Which operators carry a lower bound: H₄⁻ as a flat three-armed star with edges of 1.80 Å

H₄⁻, as a flat three-armed star (centre last) with edges of 1.80 Å. We keep all 5 electrons, in 4 atom-centred combinations of ROHF/STO-6G orbitals of the doublet. They are 1 = s(H1), 2 = s(H2), 3 = s(H3), 4 = s(H4).

Let a_p and b_p remove an up and a down electron from orbital p, and E_pq = a_p†a_q + b_p†b_q. Then H = Σ h_pq E_pq + ½ Σ (pq|rs) (E_pq E_rs − δ_qr E_ps) is defined by these rounded integrals, with h_pq = h_qp and (pq|rs) = (qp|rs) = (rs|pq). Any others are set to zero. That can drop small repulsion integrals. With that and the rounding, this H is only a model of the active space. Energies are in millihartree.
h11 = −1090, h22 = −1090, h33 = −1090, h44 = −1322, h12 = 4, h13 = 4, h14 = −73, h23 = 4, h24 = −73, h34 = −73
(11|11) = 784, (11|22) = 168, (11|33) = 168, (11|44) = 290, (22|22) = 784, (22|33) = 168, (22|44) = 290, (33|33) = 784, (33|44) = 290, (44|44) = 803
(14|14) = 2, (24|24) = 2, (34|34) = 2
(11|14) = −6, (22|24) = −6, (33|34) = −6, (44|14) = −9, (44|24) = −9, (44|34) = −9

E₀ is the lowest energy of this finite-basis H for 5 electrons with total spin 1/2. ⟨H⟩ is linear in the moments γ_pq = ⟨E_pq⟩ and Γ(pq|rs) = ⟨E_pq E_rs⟩ − δ_qr γ_ps, the spin-free one- and two-electron reduced density matrices (RDMs). As H is real, we can take the state to be real, with γ_pq = γ_qp and Γ(pq|rs) = Γ(rs|pq) = Γ(qp|sr). Minimizing ⟨H⟩ over all values of the moments that meet a chosen set of necessary conditions is a semidefinite program, and gives a lower bound (the variational 2-RDM method, or bootstrap).

Our operators are the excitations E_pq, the triplet excitations M_pq = √6 b_p†a_q, the singlet pairs S_pq = b_q a_p + b_p a_q, the triplet pairs T_pq = √6 a_q a_p, the hole pairs S† and T†, and c_p = √2 a_p and c†. The square roots only clear fractions. Averaging a state over all directions of its spin leaves γ and Γ unchanged, so we always do so, for trial states too. Then γ and Γ determine the averages of our operators' products. Normal ordering gives
⟨E_pq†E_rs⟩ = δ_pr γ_qs + Γ(qp|rs)
⟨M_pq†M_rs⟩ = 3δ_pr γ_qs − Γ(qp|rs) − 2Γ(qs|rp)
⟨S_pq†S_rs⟩ = Γ(pr|qs) + Γ(ps|qr)
⟨T_pq†T_rs⟩ = Γ(pr|qs) − Γ(ps|qr)
For holes, add 2δ_pq w_rs + 2δ_rs w_pq − δ_ps w_rq − δ_rq w_ps to each Γ(pq|rs), where w = δ − γ.

The N-representability conditions that we impose are:
- Sum rules, two for the number of electrons and one for the total spin: Σ γ_pp = 5, Σ_r Γ(pq|rr) = 4γ_pq and Σ Γ(pq|qp) = −4.
- Box bounds: 0 ≤ γ_pp ≤ 2, 0 ≤ Γ(pp|qq) ≤ 4, and any other γ is within ±1 and Γ within ±2.
- ⟨A†A⟩ ≥ 0 for each single operator A above.
- The square O†O has ⟨O†O⟩ ≥ 0 for every real combination O of the operators in a chosen basis, so that their moment matrix ⟨A†B⟩ is positive semidefinite. It has a block for each type of operator, and the constant 1 counts as type E. Complete blocks give the P (S, T), Q (S†, T†) and G (E, M) conditions.

This H is small enough to diagonalize, so we do that first. To make a trial state, we take the main kets of the exact lowest state, and optimize and round their amplitudes. This trial state, which we don't normalize, gives an upper bound. In its kets, pq creates the singlet pair a_p†b_q† + a_q†b_p†, pp creates a_p†b_p†, and a lone p creates a_p†.
ψ = 50|12 44 3⟩ − 39|11 24 3⟩ − 39|14 22 3⟩ − 31|12 33 4⟩ − 26|11 22 3⟩ + 13|11 33 2⟩ + 13|22 33 1⟩ + 9|11 34 2⟩ − 9|11 44 3⟩ + 9|22 34 1⟩ − 9|22 44 3⟩ + 6|11 44 2⟩ + 6|22 44 1⟩ − 4|11 22 4⟩ + 3|33 44 1⟩ + 3|33 44 2⟩
Its energy is U ≈ −3082.804. The orbitals hold 1.30, 1.30, 1.14 and 1.26 electrons. By the gap we mean U minus the lower bound, and by a gain or loss a rise or fall of the lower bound. We also use E₀ to judge our progress and decide when to stop.

We start with all 73 operators in the basis. The bound is then −3091.59, and the gap is 8.79. Adding the T1 and T2 conditions as well, ⟨O†O + OO†⟩ ≥ 0 for every cubic O, would leave 3.30. The question is which of our operators the bound needs, if we let the gap grow to a limit of about 42. Choices are made before rounding, and ties or very near ties are broken arbitrarily. Gains, losses and computed bounds follow from the rounded gaps, so a very small gain or loss shows as zero. Moments, matrix entries, weights and other diagnostics are each rounded from unrounded values, so they can disagree in the last digits, or show as zero when small. Numbers are computed in floating point unless they are called proved. Proved bounds are rounded outwards, and the windows between them come from the printed numbers. By the minimizer we mean the optimal moments, taken near their analytic centre if they aren't unique.

Leaving aside the smallest blocks:
block | operators | gap without it | gap with no other block
E | 17 | 14.70 | 115.9
M | 16 | 15.46 | 95.0
S | 10 | 13.45 | 316
S† | 10 | 47.1 | 372
T | 6 | 8.79 | 473
T† | 6 | 9.83 | 430

The dual solution is a certificate: it writes ⟨H⟩ as the bound plus nonnegative terms, such as weighted squares. A term's slack is its value in ψ, so the slacks add up to the gap and show where the bound, or ψ, falls short. In a tight certificate, an operator's square can therefore have a large weight only if the operator nearly annihilates ψ. A certificate's split into squares isn't unique, so squares that we quote in different places can come from different splits.

These are some of the certificate's main squares:
weight | operator | slack
140 | S22† + 0.11 S24† − 0.08 S44† − 0.03 S12† + … | 0.1
109 | S44† + 0.17 S14† + 0.17 S24† + 0.17 S34† + … | 0.7
66 | E11 + 0.5 E22 + 0.5 E44 − 2.5 + … | 2.0
50 | E22 − 0.43 E24 + 0.33 E44 − 1.67 + … | 1.5
10 | M44 + 0.98 M14 + 0.98 M24 + 0.98 M34 + … | 1.7
8.6 | S13† + 0.56 S14† + 0.56 S34† − 0.53 S24† + … | 0.2
8.6 | S12† + 0.58 S14† + 0.55 S24† − 0.51 S34† + … | 0.7
8.6 | S23† + 0.57 S24† + 0.57 S34† − 0.49 S14† | 0.2
8.0 | S44 − 0.75 S14 − 0.75 S24 − 0.75 S34 + … | 1.2
To see why S22† and S24† go together, note that S22†|11 44 3⟩ = −S24†|11 24 3⟩. These kets have amplitudes −9 and −39 in ψ, so they cancel in S22† + 0.23 S24†. Its square averages to 0.00089 in ψ, against 0.022 for S22† alone.
Note that S14†|14 22 3⟩ = S24†|11 24 3⟩ and S14†|22 34 1⟩ = −0.5 S24†|11 24 3⟩. In ψ, |14 22 3⟩, |22 34 1⟩ and |11 24 3⟩ have amplitudes −39, 9 and −39, so they cancel in S14† − 1.1 S24†. Its square averages to 0.14 in ψ, against 0.54 for S14† alone.
Note that S24†|11 24 3⟩ = S14†|14 22 3⟩ and S24†|11 34 2⟩ = −0.5 S14†|14 22 3⟩. In ψ, |11 24 3⟩, |11 34 2⟩ and |14 22 3⟩ have amplitudes −39, 9 and −39, so they cancel in S24† − 1.1 S14†. Its square averages to 0.14 in ψ, against 0.54 for S24† alone.

We first remove the whole of blocks T, c and c†, which leaves a gap of 8.79. We then try removing each operator in turn, and drop E33, T12†, T13† and T23†, which add little. That leaves a gap of 8.79. From here we remove one operator at a time. Removing an operator is like adding an infinite ε to its diagonal entry in the moment matrix. As ε grows, the bound falls at the rate Z, the operator's diagonal entry in the certificate's Gram matrix. But Z shrinks as other operators take over, at first over the range r = −Z/(dZ/dε). So Zr is a rough guide to the loss. It is usually too low, and far too low if the others can't take over fully. One extra solve gives Z and r for every operator, from the interior-point solver's Hessian on the central path at a barrier weight of gap/200. The first time, we try every removal by solving again. After that we try the four with the least Zr, five at random, and those that lost least when last tried. We take the one that loses least, and the tables show it with a random sample of the others that we tried.

Next we remove these, with the gap after each: E41 → 8.85; E42 → 8.92; E43 → 8.94; M11 → 9.04; M22 → 9.07; M33 → 9.09.

With 49 operators left, the gap is 9.09. We try 8 removals, and show 5.
operator | Z | r | Zr | loss
E14 | 10 | 0.64 | 6.4 | 6.28
M12 | 0.90 | 1.0 | 0.90 | 2.01
S12 | 0.36 | 0.58 | 0.21 | 0.34
S13 | 0.36 | 0.58 | 0.21 | 0.34
S23 | 0.36 | 0.58 | 0.21 | 0.34
We remove S12, which takes a singlet pair from s(H1) and s(H2). That makes the constant matter more: its loss rises from 6.34 to 9.42.

With 48 operators left, the gap is 9.43. We try 10 removals, and show 8.
operator | Z | r | Zr | loss
E34 | 10 | 0.68 | 6.8 | 7.89
M13 | 0.84 | 1.0 | 0.84 | 1.98
M31 | 0.86 | 0.94 | 0.81 | 1.94
M41 | 1.2 | 0.49 | 0.59 | 0.97
M43 | 0.92 | 0.44 | 0.40 | 0.69
S13 | 0.18 | 0.63 | 0.11 | 0.13
S23 | 0.18 | 0.63 | 0.11 | 0.13
S11† | 136 | 0.82 | 112 | 22.6
We remove S13, which takes a singlet pair from s(H1) and s(H3).

Next we remove S23, which leaves a gap of 9.62.

With 46 operators left, the gap is 9.62. We try 10 removals, and show 9.
operator | Z | r | Zr | loss
E12 | 2.0 | 1.1 | 2.2 | 4.14
E13 | 2.0 | 1.1 | 2.2 | 4.14
E23 | 2.0 | 1.1 | 2.2 | 4.14
M41 | 1.3 | 0.52 | 0.68 | 1.05
M42 | 1.3 | 0.52 | 0.68 | 1.05
M43 | 1.3 | 0.52 | 0.68 | 1.05
T14† | 1.9 | 0.41 | 0.78 | 0.93
T24† | 1.9 | 0.41 | 0.78 | 0.93
T34† | 1.9 | 0.41 | 0.78 | 0.93
We remove T14†, which puts a triplet pair into s(H1) and s(H4).
The new minimizer has γ12 = −0.10 (−0.37 in ψ; coefficient 8 in ⟨H⟩, counting every term with this moment). For A = T14†, B = T24† and C = T34†,
⟨A†A⟩ = 6 − 3γ11 − 3γ44 + Γ(11|44) − Γ(14|41) = 0.33
⟨A†B⟩ = −3γ12 + Γ(12|44) − Γ(14|42) = −0.30, ⟨B†B⟩ = 6 − 3γ22 − 3γ44 + Γ(22|44) − Γ(24|42) = 0.33
⟨A†C⟩ = −3γ13 + Γ(13|44) − Γ(14|43) = −0.30, ⟨B†C⟩ = −3γ23 + Γ(23|44) − Γ(24|43) = −0.30, ⟨C†C⟩ = 6 − 3γ33 − 3γ44 + Γ(33|44) − Γ(34|43) = 0.33
So O = A + B + C has ⟨O†O⟩ = −0.81, against 0.061 in ψ.

Next we remove these, with the gap after each: T24† → 10.55; T34† → 10.55; M41 → 10.87.

With 42 operators left, the gap is 10.87. We try 10 removals, and show 9.
operator | Z | r | Zr | loss
E12 | 2.5 | 1.2 | 3.0 | 5.62
E23 | 2.4 | 1.2 | 2.9 | 5.69
M21 | 0.21 | 1.0 | 0.21 | 0.68
M31 | 0.21 | 1.0 | 0.21 | 0.68
M32 | 0.31 | 0.73 | 0.23 | 0.74
M42 | 0.24 | 0.60 | 0.14 | 0.15
M43 | 0.24 | 0.60 | 0.14 | 0.15
M44 | 19 | 3.8 | 72 | 34.0
S14† | 15 | 2.4 | 36 | 28.1
We remove M42, which moves an electron from s(H2) to s(H4) and flips its spin.

Next we remove these, with the gap after each: M43 → 11.10; M13 → 11.66; M21 → 11.91.

With 38 operators left, the gap is 11.91. We try 11 removals, and show 6.
operator | Z | r | Zr | loss
M23 | 0.26 | 2.2 | 0.57 | 1.83
M31 | 0.30 | 2.1 | 0.63 | 2.48
M32 | 0.13 | 0.79 | 0.10 | 0.19
S14 | 4.9 | 1.0 | 4.9 | 7.31
S22 | 1.7 | 0.62 | 1.1 | 1.77
S33 | 1.8 | 0.62 | 1.1 | 1.85
We remove M32, which moves an electron from s(H2) to s(H3) and flips its spin.

Next we remove S11, which leaves a gap of 13.95.

With 36 operators left, the gap is 13.95. We try 9 removals, and show 6.
operator | Z | r | Zr | loss
E14 | 11 | 1.4 | 15 | 22.8
M12 | 0.32 | 2.7 | 0.86 | 2.57
M23 | 0.21 | 1.8 | 0.38 | 1.63
M31 | 0.38 | 2.8 | 1.1 | 2.80
S22 | 1.9 | 0.70 | 1.3 | 2.10
S33† | 135 | 0.54 | 73 | 27.8
We remove M23, which moves an electron from s(H3) to s(H2) and flips its spin.

Next we remove M12, which leaves a gap of 17.01.

With 34 operators left, the gap is 17.01. We try 8 removals, and show 5.
operator | Z | r | Zr | loss
E32 | 2.4 | 0.82 | 2.0 | 5.42
E34 | 8.0 | 0.66 | 5.3 | 13.0
M31 | 0.33 | 1.6 | 0.53 | 1.18
S23† | 11 | 1.8 | 20 | 12.47
S44† | 119 | 3.1 | 369 | 24.5
We remove M31, which moves an electron from s(H1) to s(H3) and flips its spin.
The new minimizer has Γ(14|23) = −0.29 (0.05 in ψ; coefficient 0 in ⟨H⟩) and Γ(24|43) = 0.40 (0.16 in ψ; coefficient 0 in ⟨H⟩). For A = M34, B = M24, C = M44 and D = M31,
⟨A†A⟩ = 3γ44 − 2Γ(33|44) − Γ(34|43) = 1.203
⟨A†B⟩ = −2Γ(23|44) − Γ(24|43) = 0.008, ⟨B†B⟩ = 3γ44 − 2Γ(22|44) − Γ(24|42) = 1.203
⟨A†C⟩ = −3Γ(34|44) = −0.922, ⟨B†C⟩ = −3Γ(24|44) = −0.922, ⟨C†C⟩ = 3γ44 − 3Γ(44|44) = 1.99
⟨A†D⟩ = 3γ14 − Γ(13|34) − 2Γ(14|33) = 0.714, ⟨B†D⟩ = −Γ(13|24) − 2Γ(14|23) = 0.551, ⟨C†D⟩ = −Γ(13|44) − 2Γ(14|43) = −0.242, ⟨D†D⟩ = 3γ11 − 2Γ(11|33) − Γ(13|31) = 1.36
So O = A + 0.9B + 0.8C − 0.7D has ⟨O†O⟩ = −0.094, against 1.3 in ψ.

With 33 operators left, the gap is 18.19. We try 10 removals, and show 8.
operator | Z | r | Zr | loss
E13 | 2.2 | 1.2 | 2.6 | 6.59
E23 | 2.3 | 0.85 | 2.0 | 5.10
E32 | 2.3 | 0.85 | 2.0 | 5.10
S14 | 3.4 | 1.3 | 4.4 | 9.75
S22 | 1.8 | 0.47 | 0.85 | 1.44
S33 | 1.8 | 0.47 | 0.85 | 1.44
S13† | 12 | 2.0 | 24 | 14.5
S44† | 116 | 2.4 | 278 | 23.4
We remove S22, which takes a singlet pair from s(H2). That makes E22 matter more: its loss rises from 19.9 to 35.8.
The new minimizer has Γ(14|42) = 0.16 (0.59 in ψ; coefficient 0 in ⟨H⟩). For A = S24, B = S44, C = S22 and D = S14,
⟨A†A⟩ = Γ(22|44) + Γ(24|42) = 1.09
⟨A†B⟩ = 2Γ(24|44) = 0.682, ⟨B†B⟩ = 2Γ(44|44) = 1.15
⟨A†C⟩ = 2Γ(22|24) = 0.838, ⟨B†C⟩ = 2Γ(24|24) = 0.04, ⟨C†C⟩ = 2Γ(22|22) = 1.02
⟨A†D⟩ = Γ(12|44) + Γ(14|42) = −0.03, ⟨B†D⟩ = 2Γ(14|44) = 0.68, ⟨C†D⟩ = 2Γ(12|42) = −0.03, ⟨D†D⟩ = Γ(11|44) + Γ(14|41) = 1.09
So O = A − 0.8B − 0.7C + 0.5D has ⟨O†O⟩ = −0.17, against 0.28 in ψ.

With 32 operators left, the gap is 19.63. We try 11 removals, and show 8.
operator | Z | r | Zr | loss
E13 | 2.0 | 1.2 | 2.4 | 5.91
E23 | 2.0 | 1.2 | 2.4 | 5.91
M14 | 10 | 6.6 | 66 | 46.5
M34 | 8.5 | 5.2 | 44 | 42.7
S33 | 2.2 | 0.56 | 1.2 | 2.02
S22† | 132 | 0.28 | 37 | 29.0
S33† | 139 | 0.55 | 76 | 26.5
S44† | 117 | 2.4 | 281 | 26.4
We remove S33, which takes a singlet pair from s(H3). That makes the constant matter more: its loss rises from 21.5 to 35.8.
The new minimizer has Γ(33|34) = 0.41 (0.29 in ψ; coefficient −12 in ⟨H⟩) and Γ(34|44) = 0.33 (0.24 in ψ; coefficient −18 in ⟨H⟩). For A = S34, B = S44, C = S33 and D = S14,
⟨A†A⟩ = Γ(33|44) + Γ(34|43) = 1.081
⟨A†B⟩ = 2Γ(34|44) = 0.665, ⟨B†B⟩ = 2Γ(44|44) = 1.162
⟨A†C⟩ = 2Γ(33|34) = 0.819, ⟨B†C⟩ = 2Γ(34|34) = 0.037, ⟨C†C⟩ = 2Γ(33|33) = 1.014
⟨A†D⟩ = Γ(13|44) + Γ(14|43) = 0.031, ⟨B†D⟩ = 2Γ(14|44) = 0.665, ⟨C†D⟩ = 2Γ(13|43) = −0.036, ⟨D†D⟩ = Γ(11|44) + Γ(14|41) = 1.08
So O = A − 0.8B − 0.7C + 0.4D has ⟨O†O⟩ = −0.055, against 0.34 in ψ.

With 31 operators left, the gap is 21.65. We try 11 removals, and show 5.
operator | Z | r | Zr | loss
E13 | 2.4 | 1.4 | 3.4 | 7.17
E21 | 2.4 | 1.4 | 3.4 | 7.17
E32 | 2.4 | 1.4 | 3.4 | 7.17
M14 | 10 | 7.3 | 73 | 48.2
S44† | 118 | 2.4 | 283 | 28.6
We remove E13, which moves an electron from s(H3) to s(H1).
The new minimizer has Γ(11|13) = −0.26 (0.05 in ψ; coefficient 0 in ⟨H⟩) and γ13 = −0.26 (0.04 in ψ; coefficient 8 in ⟨H⟩). For A = E13, B = E14 and C = E11,
⟨A†A⟩ = γ33 + Γ(13|31) = 0.57
⟨A†B⟩ = γ34 + Γ(13|41) = 0.53, ⟨B†B⟩ = γ44 + Γ(14|41) = 0.79
⟨A†C⟩ = γ13 + Γ(11|13) = −0.52, ⟨B†C⟩ = γ14 + Γ(11|14) = 0.82, ⟨C†C⟩ = γ11 + Γ(11|11) = 1.65
So O = A − B + 0.7C has ⟨O†O⟩ = −0.77, against 0.66 in ψ.

With 30 operators left, the gap is 28.82. We try 9 removals, and show 8.
operator | Z | r | Zr | loss
1 | 933 | 0.023 | 21 | 43.1
E12 | 2.0 | 0.78 | 1.6 | 3.6
E14 | 11 | 1.3 | 14 | 23.0
E21 | 2.1 | 1.1 | 2.3 | 7.2
E22 | 104 | 0.19 | 20 | 40.0
E23 | 2.9 | 1.5 | 4.4 | 8.1
E31 | 4.0 | 2.3 | 9.2 | 24.0
E32 | 1.9 | 1.2 | 2.3 | 7.2
We remove E12, which moves an electron from s(H2) to s(H1).
The new minimizer has Γ(12|41) = −0.07 (−0.78 in ψ; coefficient 0 in ⟨H⟩) and Γ(12|21) = −0.78 (−0.17 in ψ; coefficient 0 in ⟨H⟩). For A = E14, B = E12 and C = E11,
⟨A†A⟩ = γ44 + Γ(14|41) = 0.66
⟨A†B⟩ = γ24 + Γ(12|41) = 0.45, ⟨B†B⟩ = γ22 + Γ(12|21) = 0.49
⟨A†C⟩ = γ14 + Γ(11|14) = 0.75, ⟨B†C⟩ = γ12 + Γ(11|12) = −0.34, ⟨C†C⟩ = γ11 + Γ(11|11) = 1.67
So O = A − 0.9B − 0.6C has ⟨O†O⟩ = −0.42, against 1.1 in ψ.

With 29 operators left, the gap is 32.4. We try 12 removals, and show 8.
operator | Z | r | Zr | loss
E21 | 3.7 | 1.9 | 7.0 | 24.2
E23 | 2.2 | 1.1 | 2.4 | 6.7
E32 | 2.2 | 1.1 | 2.4 | 6.7
S14 | 5.8 | 1.5 | 8.7 | 15.9
S24 | 4.5 | 1.5 | 6.8 | 13.2
S23† | 14 | 2.7 | 38 | 13.4
S34† | 15 | 2.1 | 32 | 28.6
S44† | 117 | 1.9 | 222 | 29.0
We remove E23, which moves an electron from s(H3) to s(H2). That makes the constant matter more: its loss rises from 40.3 to 59.7.
The new minimizer has γ23 = −0.38 (0.04 in ψ; coefficient 8 in ⟨H⟩) and Γ(22|23) = −0.36 (0.05 in ψ; coefficient 0 in ⟨H⟩). For A = E23, B = E22, C = E24 and D = E21,
⟨A†A⟩ = γ33 + Γ(23|32) = 0.72
⟨A†B⟩ = γ23 + Γ(22|23) = −0.74, ⟨B†B⟩ = γ22 + Γ(22|22) = 1.64
⟨A†C⟩ = γ34 + Γ(23|42) = 0.20, ⟨B†C⟩ = γ24 + Γ(22|24) = 0.96, ⟨C†C⟩ = γ44 + Γ(24|42) = 1.06
⟨A†D⟩ = γ13 + Γ(12|23) = −0.28, ⟨B†D⟩ = γ12 + Γ(12|22) = 0.01, ⟨C†D⟩ = γ14 + Γ(12|24) = 0.15, ⟨D†D⟩ = γ11 + Γ(12|21) = 0.28
So O = A + 0.8B − 0.8C + 0.7D has ⟨O†O⟩ = −0.70, against 0.86 in ψ.

Every removal that we try now would take the gap past our limit, so we stop. A check of all the removals shows that the cheapest, of S12†, would raise it to 48.8. We end with these 28 operators, for which the bound is −3121.9 and the gap is 39.1:
Complete blocks: S†
Block E: all but E12, E13, E23, E33, E41, E42 and E43
Block M: M14, M24, M34, M44
Block S: S14, S24, S34, S44

Losses don't add. Two operators that can stand in for each other lose more together than the sum, and two that need each other lose less. We try a random 40 of the 270 pairs that share an orbital or a block. These are the three that lose most relative to the sum, the two that lose least, and three more at random:
A | B | without A | without B | without both
E21 | S22† | 18.9 | 32.2 | 51.4
E22 | S12† | 47.1 | 9.7 | 64.4
E24 | M44 | 30.2 | 55.3 | 124.7
E31 | S13† | 28.7 | 14.5 | 28.7
E44 | M34 | 30.3 | 37.7 | 102.5
M34 | S34† | 37.7 | 29.8 | 91.1
S11† | S14† | 24.3 | 26.9 | 32.3
S11† | S44† | 24.3 | 31.4 | 52.4

For comparison, a greedy search upwards from an empty basis picks these, with the gap after each: S11, S14, S24 and S44 → 399; S34 → 373; S22 → 348; S33 → 322; S11†, S14†, S33† and S34† → 283.5; S44† → 193.7; S22† and S24† → 90.0; c1, c2, c3 and c4 → 73.6; M11 and M41 → 73.6; M22, M33, M42 and M43 → 68.7; T14†, T24† and T34† → 47.2. It takes one more step, to a gap of 46.9 with 28 operators added in all, but we undo it because it gains less per operator than this search's threshold for a last step, about 1.5% of the gap. The operators left by pruning had no such threshold to meet, so the comparison isn't on equal terms.

The sum-of-squares certificate for the conditions that we chose, rounded to rational numbers and verified in exact arithmetic, proves E₀ ≥ −3121.9. These are some of its main squares:
weight | operator | slack
123 | S44† + 0.25 S34† + 0.25 S24† + 0.22 S14† | 1.1
123 | E11 + 0.47 E44 + 0.43 E22 − 2.49 + … | 4.5
87 | E22 + 0.38 E44 − 0.35 E24 − 1.75 + … | 3.8
22 | M44 + 0.68 M34 + 0.61 M24 + 0.54 M14 | 2.5
16 | S12† + 0.33 S24† − 0.12 S34† + … | 8.7
16 | S44 − 0.59 S34 − 0.58 S24 − 0.55 S14 | 8.9
Note that S44†|11 22 3⟩ = −S24†|11 24 3⟩. These kets have amplitudes −26 and −39 in ψ, so they cancel in S44† + 0.67 S24†. Its square averages to 0.051 in ψ, against 0.25 for S44† alone.

With the trial state, we have proved −3121.9 ≤ E₀ ≤ −3082.8, a window of 39.1. Our earlier diagonalization gave E₀ ≈ −3083.2, so the lower bound is off by 38.7 and the upper by 0.4.